A moment hierarchy for spins 1/2 on a polyhedron of 12 triangles and 10 quadrilaterals

All 18 sites have spin s = 1/2. H = Σ J Sᵢ·Sⱼ over 38 bonds:
J = 1 on the path 1–2–…–18, 1–3, 1–6, 2–6, 2–9, 3–5, 3–10, 4–6, 5–12, 7–9, 7–12, 8–12, 8–17, 9–11, 9–16, 10–12, 11–15, 13–15, 13–17, 14–17, 15–18, 16–18
It has 262,144 states and 8 site symmetries. Enclose its ground-state energy E₀.

Bounds are rounded outwards (lower ones down, upper ones up). Gaps and percentages come from the printed bounds.

Luttinger–Tisza. As a matrix, J + diag(μ) ⪰ 0 for μ = 1 on {1,4,14,18}, 2 on {2,5,7,8,10,11,13,16}, 5 on {3,6,15,17} and 6 on {9,12}. Then H + ½Σ μSᵢ² is a sum of squares, and E₀ ≥ −½Σ μ s(s+1) = −½(4×1×0.75 + 8×2×0.75 + 4×5×0.75 + 2×6×0.75) ≥ −19.5000. With s² instead, unentangled states have ⟨H⟩ ≥ −6.5000.

Or split H into solvable pieces and their symmetry images, and add up the minima. S(A) sums the spins on the sites A:
  S₉·S(2,7,8,10,11,16) ≥ −(1/2)×(3 + 1) = −2; likewise S₁₂·S(5,7,8,10,11,13)
  0.5 S₃·S(1,2,4,5,10) ≥ −0.5×(1/2)×(5/2 + 1) = −0.875; likewise S₆·S(1,2,4,5,7), S₁₅·S(11,13,14,16,18) and S₁₇·S(8,13,14,16,18)
  0.25 S(1,2,3)² ≥ 0.25×(1/2)×(3/2) = 0.1875 [8 images]
  0.5 S₇·S(6,8) ≥ −0.5×(1/2)×(1 + 1) = −0.5; likewise S₈·S(7,17), S₁₀·S(3,11) and S₁₁·S(10,15)
Pairs in several pieces get their full J: 2×0.5 = 1 on 1–2, 1–3, 2–3, 3–10, 7–8 (and pairs equivalent by symmetry). Subtract the squares' s(s+1) terms, 6×0.75 = 4.5. So E₀ ≥ −2×2 − 4×0.875 + 8×0.1875 − 4×0.5 − 4.5 = −12.5. Luttinger–Tisza's optimum would make S₉·S(2,7,8,10,11,16) ≈ −4.5, below its minimum.

From above, couple spins of sizes a and b to c (a ⊗ b → c), step by step. In a coupled state Sᵢ acts as gᵢS(A) (projection theorem), with g = 1 at first. Joining A to B adds the energy K times the product S(A)·S(B), where K = Σ J gᵢgⱼ over the bonds between them:
  Align S(1,2,4,5,7) to 5/2: g = 1/5, inner bonds 2×1×0.25 = 0.5.
  Align S(9,12) to 1: g = 1/2.
  Align S(11,13,14,16,18) to 5/2: g = 1/5, inner bonds 2×1×0.25 = 0.5.
  S(11,13,14,16,18) with S₁₅, 5/2 ⊗ 1/2 → 2: product (6 − 8.75 − 0.75)/2 = −1.75, K = 5×1×(1/5) = 1, energy −1.75; g scales by (8.75 − 1.75)/6 = 7/6 and −1/6.
  S(1,2,4,5,7) with S₆, 5/2 ⊗ 1/2 → 2: product (6 − 8.75 − 0.75)/2 = −1.75, K = 5×1×(1/5) = 1, energy −1.75; g scales by (8.75 − 1.75)/6 = 7/6 and −1/6.
  S₈ with S(11,13,14,15,16,18), 1/2 ⊗ 2 → 5/2: product (8.75 − 0.75 − 6)/2 = 1, K = 0, energy 0; g scales by (0.75 + 1)/8.75 = 1/5 and 4/5.
  S(8,11,13,14,15,16,18) with S₁₇, 5/2 ⊗ 1/2 → 2: product (6 − 8.75 − 0.75)/2 = −1.75, K = 1×(1/5) + 4×1×(14/75) = 71/75, energy −497/300; g scales by (8.75 − 1.75)/6 = 7/6 and −1/6.
  S(1,2,4,5,6,7) with S₁₀, 2 ⊗ 1/2 → 5/2: product (8.75 − 6 − 0.75)/2 = 1, K = 0, energy 0; g scales by (6 + 1)/8.75 = 4/5 and 1/5.
  S(1,2,4,5,6,7,10) with S₃, 5/2 ⊗ 1/2 → 2: product (6 − 8.75 − 0.75)/2 = −1.75, K = 4×1×(14/75) + 1×(1/5) = 71/75, energy −497/300; g scales by (8.75 − 1.75)/6 = 7/6 and −1/6.
  S(1…7,10) with S(8,11,13…18), 2 ⊗ 2 → 4: product (20 − 6 − 6)/2 = 4, K = 2×1×(49/225)×(7/30) = 343/3375, energy 1372/3375; g scales by 1/2 and 1/2.
  S(1…8,10,11,13…18) with S(9,12), 4 ⊗ 1 → 3: product (12 − 20 − 2)/2 = −5, K = 8×1×(49/450)×(1/2) + 4×1×(7/60)×(1/2) = 301/450, energy −301/90.
So E₀ ≤ 2×0.5 − 2×1.75 − 2×497/300 + 1372/3375 − 301/90 < −8.7512, with S = 3.

Matrix-product states of spin 3 keeping 10, 30 and 100 multiplets (1 s) certify E₀ ≤ −9.2672, −9.2865 and −9.2865. From below, minimize ⟨H⟩ over moments that obey ⟨O†O⟩ ≥ 0 for O in a growing span of operators, and two commutator conditions that any ground state meets. Quadratics are Sᵢ·Sⱼ, Sᵢ×Sⱼ and the symmetric traceless tensors SᵢᵃSⱼᵇ. Gaps are relative to the best trial energy, −9.2865:
  the identity and the 18 spins, which is Luttinger–Tisza with the best μ (35 moments, <0.1 s): E₀ ≥ −19.5000, gap 110%
  + quadratics on the 38 bonds (286 moments, 0.1 s): E₀ ≥ −10.1625, gap 9.4%
  + quadratics on 95 pairs within distance 2 (1091 moments, 2 s): E₀ ≥ −9.7157, gap 4.6%
  + quadratics on all 153 pairs (1397 moments, 4 s): E₀ ≥ −9.6256, gap 3.7%
  + ⟨[H, Sᵢ·Sⱼ×Sₖ]⟩ = 0 (1397 moments, 4 s): E₀ ≥ −9.5945, gap 3.3%
  + ⟨[O†, [H, O]]⟩ ≥ 0 (1397 moments, 18 s): E₀ ≥ −9.5564, gap 2.9%
So −0.53092 ≤ E₀/18 ≤ −0.51591. Entanglement gains at least −6.5 + 9.2865 = 2.7865, and the enclosure's width, 0.2699, is 9.7% of that.

The quadratics gain 9.8744 in reaching −9.6256. That bound falls to −9.8959 (3% of the gain lost) without Sᵢ·Sⱼ, falls to −9.7465 (1% of the gain lost) without Sᵢ×Sⱼ and falls to −9.6342 (under 1% of the gain lost) without the tensors.

Uncertified mean ⟨Sᵢ·Sⱼ⟩ in the last relaxation (trial state in brackets), for 52 of the 153 pairs:
  distance 1: −0.046 (0.236) on 4 pairs like 1–2, −0.289 (−0.356) on 8 pairs like 1–3, −0.261 (−0.328) on 8 pairs like 2–3, −0.350 (−0.327) on 4 pairs like 2–9, −0.370 (−0.341) on 4 pairs like 3–10, −0.095 (0.216) on 2 pairs like 7–8, −0.237 (−0.315) on 8 pairs like 7–9
  distance 2: 0.191 (0.250) on 2 pairs like 1–4
  distance 3: −0.127 (0.183) on 8 pairs like 1–8
  distance 4: 0.039 (0.182) on 4 pairs like 1–13
The pieces' gap of 35% arises as the trial state's unrounded correlations give S₉·S(2,7,8,10,11,16) ≈ −1.91 against −2, 0.5 S₃·S(1,2,4,5,10) ≈ −0.85 against −0.875, 0.25 S(1,2,3)² ≈ 0.34 against 0.1875 and 0.5 S₇·S(6,8) ≈ −0.06 against −0.5.

With ⟨H⟩ at most the trial energy, quadratics and commutators certify that in any ground state ⟨Sᵢ·Sⱼ⟩, averaged over the 4 pairs like 1–2, is in [−0.395, 0.24], which leaves its sign open. Likewise S(S+1) ≤ 12.4, so the total spin is at most 3.